Is there a gap in a qubit chain with the moves 001 ↔ 100 and 101 ↔ 110?

Each site of an infinite chain has the states |0⟩, |1⟩, and H = Σhᵢ, where hᵢ acts on 3 consecutive sites as P₁ + P₂ + P₃, with orthogonal projectors on
P₁: 2|001⟩ − 3|100⟩
P₂: 2|101⟩ − |110⟩
P₃: the span of |010⟩, |011⟩
Bound Δ, the infimum of the positive spectrum over all finite defects and domain walls between zero-energy states.

All bounds are rounded outwards (lower ones down, upper ones up). The percentage width comes from the printed bounds, as does the percentage after “at least”, which is rounded down.

The moves conserve the count N(1). Up to period 3, the repeating patterns on which no term acts are 0 and 1.

Upper bounds. H maps a finite defect in such patterns only to other shapes and positions of it, and any positive level among these is at least Δ (z is the Bloch phase per step, tried at ±1). A search of hundreds of defects for low levels gave these examples:
- …111 0 111… only hops, in steps of 1. On it 5H = 10 − 2z − 2z⁻¹. At z = 1 this is 6/5.
- …000 1 000… only hops, in steps of 2. On it 13H = 26 − 6z − 6z⁻¹. At z = 1 this is 14/13.
- …111 0000101 000… reaches more than 1000 shapes. Keeping 3, 10, 40, 200, 1000 of them, always adding the narrowest neighbour (widths up to 7, 7, 7, 9, 11), and minimizing ⟨H²⟩/⟨H⟩, which ignores zero modes, gives Δ ≤ 3.11, 0.720, 0.6934, 0.69281, 0.69278.

On 4 sites, h₁+h₂ splits the strings on which it acts into connected classes:
0001 0100: [[4,−6], [−6,22]]/13, characteristic polynomial 13x² − 26x + 4, eigenvalues (13 − 3√13)/13, (13 + 3√13)/13
0010 1000: [[17,−6], [−6,9]]/13, characteristic polynomial 13x² − 26x + 9, eigenvalues (13 − 2√13)/13, (13 + 2√13)/13
0011 1001 1010 1100: [[85,−30,0,0], [−30,65,0,−30], [0,0,117,−26], [0,−30,−26,58]]/65, characteristic polynomial (x − 1)(x − 2)(845x² − 1690x + 457), eigenvalues (65 − 2√485)/65, 1, (65 + 2√485)/65, 2
0101 0110: [[9,−2], [−2,6]]/5, eigenvalues 1, 2
0111: 1
1011 1101 1110: [[9,−2,0], [−2,5,−2], [0,−2,1]]/5, characteristic polynomial (x − 1)(25x² − 50x + 1), eigenvalues (5 − 2√6)/5, 1, (5 + 2√6)/5

On 5 sites, h₁+h₂+h₃ has these lowest classes:
00001 00100 10000: [[4,−6,0], [−6,26,−6], [0,−6,9]]/13, characteristic polynomial 169x³ − 507x² + 302x − 36, eigenvalues 0.160, 0.593, 2.25
00010 01000: [[17,−6], [−6,22]]/13, eigenvalues 1, 2
00011 01001 01010 01100: [[85,−30,0,0], [−30,130,0,−30], [0,0,182,−26], [0,−30,−26,123]]/65, characteristic polynomial 845x⁴ − 6760x³ + 19307x² − 23148x + 9772, eigenvalues 1.01, 1.58, 2.42, 2.99
00101 00110 10001 10010 10100 11000: [[137,−26,−30,0,0,0], [−26,98,0,−30,0,0], [−30,0,65,0,−30,0], [0,−30,0,130,0,−30], [0,0,−30,0,162,−26], [0,0,0,−30,−26,58]]/65, eigenvalues 0.552, 0.785, 1.20, 2.22, …
00111 10011 10101 10110 11001 11010 11100: [[85,−30,0,0,0,0,0], [−30,130,0,0,−30,0,0], [0,0,169,−26,−26,0,0], [0,0,−26,130,0,−26,0], [0,−30,−26,0,78,0,−30], [0,0,0,−26,0,130,−26], [0,0,0,0,−30,−26,58]]/65, eigenvalues 0.401, 1.01, 1.34, 1.59, …
01111: 1
10111 11011 11101 11110: [[9,−2,0,0], [−2,10,−2,0], [0,−2,5,−2], [0,0,−2,1]]/5, characteristic polynomial (x − 1)(25x³ − 100x² + 97x − 2), eigenvalues 0.0211, 1, 1.59, 2.39

A short certificate, checked exactly, is M = 0.3{h₁,h₂} + 0.68{h₂,h₃} + 0.02{h₃,h₄} + 0.55{h₁,h₃} + 0.45{h₂,h₄} + {h₁,h₄} + ΣᵢΣ_P aᵢ(P) Pᵢ ≥ 0, where h = ΣP:
projector | a₁, a₂, a₃, a₄ | 1 − Σa
P₁ | 0.15, 0.18, 0.1, 0.07 | 0.5
P₂ | 0.5, −0.25, 0.2, 0.05 | 0.5
P₃ | 0.01, 0.05, 0.32, 0.12 | 0.5
The anticommutators have total weight 1 at each distance up to 3, as in H², and farther terms commute and have products ≥ 0. So the translates of M add up to at most H² − 0.5H, and Δ ≥ 0.5.

Lower bounds. Let εₘ be the least nonzero level of m consecutive terms with open ends. Terms more than 2 apart commute, so their products are ≥ 0, and ‖h‖ ≤ 1. Squaring the block and adding its translates, as Knabe did, then gives Δ ≥ (mεₘ − 2²)/(m − 2), which no length below makes positive. More flexibly, a semidefinite program makes Σᵢⱼhᵢhⱼ/(m − |i − j|) − γΣhᵢ/m + Y⊗1 − 1⊗Y ≥ 0 on the block, where Y acts on the excited states of m − 1 terms, within each class of strings that they connect. Over all translates Y cancels and only distant products are missing, so H² ≥ γH and Δ ≥ γ.
m | largest matrix | εₘ ≥ | in the class of | unknowns in Y | γ | seconds
3 | 7 | 0.0210 | 10111 | 26 | 0.568 | 0.04
4 | 13 | 0.0211 | 101111 | 85 | 0.655 | 0.05
5 | 24 | 0.0211 | 1011111 | 289 | 0.6835 | 0.1
6 | 46 | 0.0211 | 10111111 | 1022 | 0.6904 | 0.5
7 | 86 | 0.0211 | 101111111 | 3722 | 0.69223 | 7
8 | 166 | 0.0211 | 1011111111 | – | not run | 0.06
9 | 314 | 0.0211 | 10111111111 | – | not run | 0.2

What mattered at m = 6. Each version of that inequality is limited by a worst block state (uncertified), whose products at distance 0, 1, … add up to about the best γ, in units of its energy. With Y = 0 it has ≈0, ≈0, <1, 2, 55, 43% of its energy on successive terms, whereas Y forces equal shares.
version | % of its energy in the leading parts of h | products by distance | γ
Y = 0 | P₂: 64, P₃: 36 | 1.000, −1.265, 0.114, ≈0, ≈0, ≈0 | none
no products beyond distance 2 | P₁: 70, P₃: 21, P₂: 9 | 1.000, −0.282, −0.140 | 0.578
full | P₁: 75, P₃: 16, P₂: 9 | 1.000, −0.242, −0.154, 0.063, 0.019, 0.005 | 0.6904

So 0.69223 ≤ Δ ≤ 0.69278, a width of 0.079% of the upper bound. The level ε₉ ≤ 0.0212, with ≈0, ≈0, ≈0, ≈0, ≈0, <1, 2, 54, 44% of its energy on successive terms, lies at least 96% below Δ: the ends put it inside the bulk gap.